Bottom of the lowest band, from local energies, in a tetragonal lattice with space group P4₂/mnm

A particle in the infinite continuum has H = −∇² + V, where

V = 0.5 C₁ + 0.8 C₂ − C₃
C₁ = cos x cos z + cos y cos z
C₂ = cos x cos y
C₃ = sin x sin y cos z

The coordinates are the phases bᵢ·r of the cell's reciprocal basis, so ∇² = ∂x² + ∂y² + 0.75∂z², with energies in units of ħ²b₁²/2m. Reciprocal vectors G = (h, j, l) have integer entries, and |G|² = h² + j² + 0.75l². Bound the least energy E₀, which is measured from V's mean.

Bounds are rounded outwards (lower ones down, upper ones up). Percentages come from the printed numbers.

Term by term V ≥ −(0.5×2 + 0.8×1 + 1×1) = −2.8, and subdividing the cell proves V ≥ v = −1.14. To improve on E₀ ≥ −1.14, write H = (∇ + ∇S)†·(∇ + ∇S) + ε, with S real and periodic. Here ε = V + ∇²S − |∇S|² is the local energy of exp(−S). The first term is nonnegative and annihilates exp(−S), so min ε ≤ E₀ ≤ max ε (Barta).

Build S from C₁, C₂ and C₃. Each symmetrized wave C below has −∇²C = tC, so its coefficient in ∇Cᵢ·∇Cⱼ is that in CᵢCⱼ times (tᵢ + tⱼ − t)/2.

wave | t | size at most
C₁ | 1.75 | 2
C₂ | 2 | 1
C₃ | 2.75 | 1
C₄ = cos 2z | 3 | 1
C₅ = cos 2x + cos 2y | 4 | 2
C₆ = sin 2x sin y + sin x sin 2y | 5 | 2
C₇ = cos x cos y cos 2z | 5 | 1
C₈ = cos 2x cos y cos z + cos x cos 2y cos z | 5.75 | 2
C₉ = cos 2x cos 2z + cos 2y cos 2z | 7 | 2
C₁₀ = cos 2x cos 2y | 8 | 1
C₁₁ = sin 2x sin y cos 2z + sin x sin 2y cos 2z | 8 | 2
C₁₂ = sin 2x sin 2y cos z | 8.75 | 1
C₁₃ = cos 2x cos 2y cos 2z | 11 | 1

C₁² = 1/2 + C₂ + (1/2) C₄ + (1/4) C₅ + C₇ + (1/4) C₉, so |∇C₁|² = 7/8 + (3/4) C₂ + (1/8) C₄ − (1/16) C₅ − (3/4) C₇ − (7/16) C₉
C₁C₂ = (1/2) C₁ + (1/2) C₈, so ∇C₁·∇C₂ = (1/2) C₁ − (1/2) C₈
C₁C₃ = (1/4) C₆ + (1/4) C₁₁, so ∇C₁·∇C₃ = −(1/16) C₆ − (7/16) C₁₁
C₂² = 1/4 + (1/4) C₅ + (1/4) C₁₀, so |∇C₂|² = 1/2 − (1/2) C₁₀
C₂C₃ = (1/4) C₁₂, so ∇C₂·∇C₃ = −(1/2) C₁₂
C₃² = 1/8 + (1/8) C₄ − (1/8) C₅ − (1/8) C₉ + (1/8) C₁₀ + (1/8) C₁₃, so |∇C₃|² = 11/32 + (5/32) C₄ − (3/32) C₅ + (3/32) C₉ − (5/32) C₁₀ − (11/32) C₁₃

For S = s₁C₁ + s₂C₂ + s₃C₃, ε has mean −0.875 s₁² − 0.5 s₂² − 0.34375 s₃², and its terms include C₁ times 0.5 − 1.75 s₁ − s₁s₂, C₂ times 0.8 − 2 s₂ − 0.75 s₁² and C₃ times −1 − 2.75 s₃.

The coefficients 2/7, 0.4 and −4/11 would make ∇²S cancel V. Tuned for a term-by-term estimate, S = 0.23 C₁ + 0.38 C₂ − 0.36 C₃ gives
ε = −0.1630375 + 0.0101 C₁ + 0.000325 C₂ − 0.01 C₃ − 0.0268625 C₄ + 0.01545625 C₅ − 0.01035 C₆ + 0.039675 C₇ + 0.0874 C₈ + 0.01099375 C₉ + 0.09245 C₁₀ − 0.07245 C₁₁ − 0.1368 C₁₂ + 0.04455 C₁₃.
The waves add up to at most 0.7642 in size, so E₀ ≥ −0.928.

Tuned for the true minimum, S = 0.19 C₁ + 0.3 C₂ − 0.31 C₃ gives
ε = −0.109621875 + 0.1105 C₁ + 0.172925 C₂ − 0.1475 C₃ − 0.019528125 C₄ + 0.011265625 C₅ − 0.0073625 C₆ + 0.027075 C₇ + 0.057 C₈ + 0.006784375 C₉ + 0.060015625 C₁₀ − 0.0515375 C₁₁ − 0.093 C₁₂ + 0.033034375 C₁₃.
At (0, π/2, π), ε ≈ −0.276, and subdivision proves −0.279 ≤ ε ≤ 0.54 everywhere.

Since min ε is concave in S, it can be maximized numerically, and then proved by subdivision. The listed waves join S in order of their terms' sizes in the last ε above. The shortfall is measured from the upper end of −0.15855 ≤ E₀ ≤ −0.15854, which Ritz's method and a Schur complement give in 712 fully symmetric functions (the ground state is positive, so it has that symmetry).

waves in S | rounded coefficients of C₁, C₂, C₃ | E₀ ≥ | relative shortfall | time
C₁, C₂ and C₃ | 0.19, 0.30, −0.31 | −0.278 | 75% | 0.4 s
+ C₈, C₁₁ | 0.20, 0.30, −0.31 | −0.273 | 72% | 1.0 s
+ C₁₀, C₁₂, C₁₃ | 0.21, 0.35, −0.35 | −0.215 | 36% | 4.2 s
+ C₄, C₅, C₆, C₇, C₉ | 0.22, 0.35, −0.35 | −0.176 | 11% | 0.5 s
+ 13 more from the previous row's ε | 0.23, 0.36, −0.36 | −0.1628 | 2.7% | 0.7 s

The dual of the first row minimizes the energy over densities subject only to the uncertainty relation ⟨−∇²⟩ ≥ (49/64) ⟨C₁⟩²/⟨7/8 + (3/4) C₂ + (1/8) C₄ − (1/16) C₅ − (3/4) C₇ − (7/16) C₉⟩ and those for other mixtures of C₁, C₂ and C₃. These means are uncertified:

mean of | relaxed density | ground state
C₁ | −0.21 | −0.16
C₂ | −0.17 | −0.15
C₃ | 0.21 | 0.08
−∇² | 0.17 | 0.13

Second-order perturbation theory gives −0.5²×(1/2)/1.75 − 0.8²×(1/4)/2 − 1²×(1/8)/2.75 ≈ −0.1969, which is provably too low, by about 24% of |E₀|.